Binary alloy on the quartz net, with V₁, V₂ and W

The infinite quartz net has sites (1,0,0), (0,1,1), (1,1,2), repeated with periods (2,0,0), (0,2,0) and (0,0,3), with metric R² = 2x² + 2xy + 2y² + z². Each site has an occupation n = 0 or 1, and H = Σ V nᵢnⱼ + Σ W nᵢnⱼnₖ, counting each pair once, with couplings labelled by symmetry class. A solute atom has n = 1, and a host atom n = 0. W acts on every image of the right triangle (1,0,0), (0,1,1), (1,1,2) (2 per site).

class | R² | example | pairs per site
1 | 3 | (1,0,0) to (0,1,1) | 2
2 | 6 | (1,0,0) to (1,1,2) | 2

Bound the least energy per site E₀ at each concentration θ from 0 to 1, for (V₁, V₂, W) = (20, 6, −1), (5, 3, 1) and (6, 1, −1).

With spatial averages θ = ⟨n⟩, P = ⟨nᵢnⱼ⟩ and T = ⟨nᵢnⱼnₖ⟩, the energy per site is E = 2V₁P₁ + 2V₂P₂ + 2WT. An inequality that holds in every state of a small cluster can be averaged over all the cluster's symmetry images. That makes it a linear constraint on these moments in any configuration, periodic or not. Below, a, b, c, … are the values on a cluster's sites, in order, and brackets give the classes of their pairs. Coexisting domains of two structures attain the chord between their points (θ, E). Kanamori's method proves a chord to be E₀ by writing E minus the chord as a sum of nonnegative terms.

For (20, 6, −1), E = 40P₁ + 12P₂ − 2T. A search of periodic cells suggests these structures, with moments (θ, P₁, P₂, T):
I: the pure host; (0, 0, 0, 0); E = 0
II: solute atoms only where x ≡ 0 mod 2 (3-site cell, space group C222); (1/3, 0, 0, 0); E = 0
III: solute atoms only where z ≡ 0 mod 2 (6-site cell, space group P6₄22); (1/2, 0, 1/2, 0); E = 6
IV: host atoms only where y ≡ 0 mod 2 (3-site cell, space group C222); (2/3, 1/3, 1/3, 0); E = 52/3
V: the pure solute; (1, 1, 1, 1); E = 50

On the right triangle a (1,0,0), b (0,1,1), c (1,1,2) [ab, bc in class 1; abc in T], ⟨ab(1−c) + bc(1−a)⟩ = 2P₁ − 2T, so L₁ = P₁ − T ≥ 0.
Chord I–II is exact, as E = 2L₁ + 38P₁ + 12P₂ ≥ 0.
On the right triangle a (1,0,0), b (0,1,1), c (1,1,2) [ab, bc in class 1; ac in 2; abc in T], L₂ = ⟨(1−a)(1−b)(1−c)⟩ = 1 − 3θ + 2P₁ + P₂ − T ≥ 0.
Chord II–III is exact, as E − (36θ − 12) = 12L₂ + 16P₁ + 10T ≥ 0.
On (1,0,0), (0,1,1) [in class 1], L₃ = ⟨(1−a)(1−b)⟩ = 1 − 2θ + P₁ ≥ 0.
Chord III–IV is exact, as E − (68θ − 28) = 12L₂ + 16L₃ + 10T ≥ 0.
On (1,0,0), (1,1,2) [in class 2], L₄ = ⟨(1−a)(1−b)⟩ = 1 − 2θ + P₂ ≥ 0.
Chord IV–V is exact, as E − (98θ − 48) = 2L₂ + 36L₃ + 10L₄ ≥ 0.

The formation energies E − 50θ are −50/3 (II), −19 (III) and −16 (IV). A linear program at fixed θ also bounds E₀, starting from the range that the one-site moment leaves each term alone (Fréchet's inequalities). The table gives its bound at the θ of II, III and IV as larger clusters are admitted, and the worst gap there, relative to the 27/4 by which III beats a random arrangement with the same θ, which has E = 51/4.

θ | 1/3 | 1/2 | 2/3 | gap
each term alone (Fréchet) | −2/3 | −1 | 16 | 104%
plus L on ≤ 3 sites | 0 | 6 | 52/3 | 0

For (5, 3, 1), E = 10P₁ + 6P₂ + 2T. The candidates are:
I: θ = 0, E = 0
II: θ = 1/3, E = 0
VI: solute atoms only where z ≡ 0, 1 mod 4 (12-site cell, space group P6₂22); (1/2, 1/4, 0, 0); E = 5/2
IV: θ = 2/3, E = 16/3
V: θ = 1, E = 18

Chord I–II is exact, as E = 10P₁ + 6P₂ + 2T ≥ 0.
Chord II–VI is exact, as E − (15θ − 5) = 5L₂ + P₂ + 7T ≥ 0.
Chord VI–IV is exact, as E − (17θ − 6) = 5L₂ + L₄ + 7T ≥ 0.
On the sites of L₂, ⟨a(1−b)(1−c) + c(1−a)(1−b)⟩ = 2θ − 2P₁ − 2P₂ + 2T, so L₅ = θ − P₁ − P₂ + T ≥ 0.
Chord IV–V is exact, as E − (38θ − 20) = 12L₃ + 8L₄ + 2L₅ ≥ 0.
The formation energies E − 18θ are −6 (II), −13/2 (VI) and −20/3 (IV).

For (6, 1, −1), E = 12P₁ + 2P₂ − 2T. The candidates are:
I: θ = 0, E = 0
II: θ = 1/3, E = 0
III: θ = 1/2, E = 1
V: θ = 1, E = 12

Chord I–II is exact, as E = 2L₁ + 10P₁ + 2P₂ ≥ 0.
Chord II–III is exact, as E − (6θ − 2) = 2L₂ + 8P₁ ≥ 0.
Chord III–V is exact, as E − (22θ − 10) = 2L₂ + 8L₃ ≥ 0.
The formation energies E − 12θ are −4 (II) and −5 (III). At θ = 1/2 the linear program's bound, with Fréchet's inequalities always kept, drops from 1 to 0 without L₂. No other single L matters there.

The searches whose results were kept took 0.4 s.